Bounds at every coupling for a quadratic-plus-octic potential in four dimensions

A particle in four dimensions has H = −∇² + V with V = 2r² + gr⁸ (ħ²/2m = 1). E₀ is its lowest energy. Enclose E₀ for every g > 0 between two values of a single function.

Bounds are rounded outwards (lower ones down, upper ones up). Percentage gaps come from the rounded numbers as printed.

The ground state has no node, so work among radial states. Here ∇²ψ = ψ″ + 3ψ′/r, with weight r³.

With s = √⟨r²⟩, the uncertainty principle puts the kinetic energy at or above 4/s², and ⟨r⁸⟩ ≥ s⁸. So E₀ ≥ ε(g), the minimum of Φ(s) = gs⁸ + 2s² + 4/s². Setting Φ′ = 0 gives
  g = 1/s¹⁰ − 1/(2s⁶) and ε = 3s²/2 + 5/s²
which is the global minimum, as Φ(t) − ε = (t² − s²)²[4/s⁴ + g(t⁶ + 2s²t⁴ + 3s⁴t²)]/t².

The state ψ = e^(−ar²/2) with a = 2/s² saturates the first inequality, but has ⟨r⁸⟩ = 120/a⁴ = 15s⁸/2. So ε(g) ≤ E₀ ≤ ε(15g/2), and as g → ∞ the ratio of the bounds tends to (15/2)^(1/5) ≈ 1.50. At g = 1/10, 1 and 10, Φ is least near s = 1.102, 0.9493 and 0.7784, and at 15/2 times those couplings near 0.9706, 0.7991 and 0.6436.

At three couplings, the last bounds on E₀ and their gap as a share of the kinetic energy are
g | lower | upper | numerical (uncertified) | kinetic energy (uncertified) | gap
1/10 | 5.94 | 6.73 | 6.59 | 4.07 | 19%
1 | 6.90 | 8.79 | 8.43 | 5.90 | 32%
10 | 9.1 | 12.7 | 12.0 | 9.04 | 40%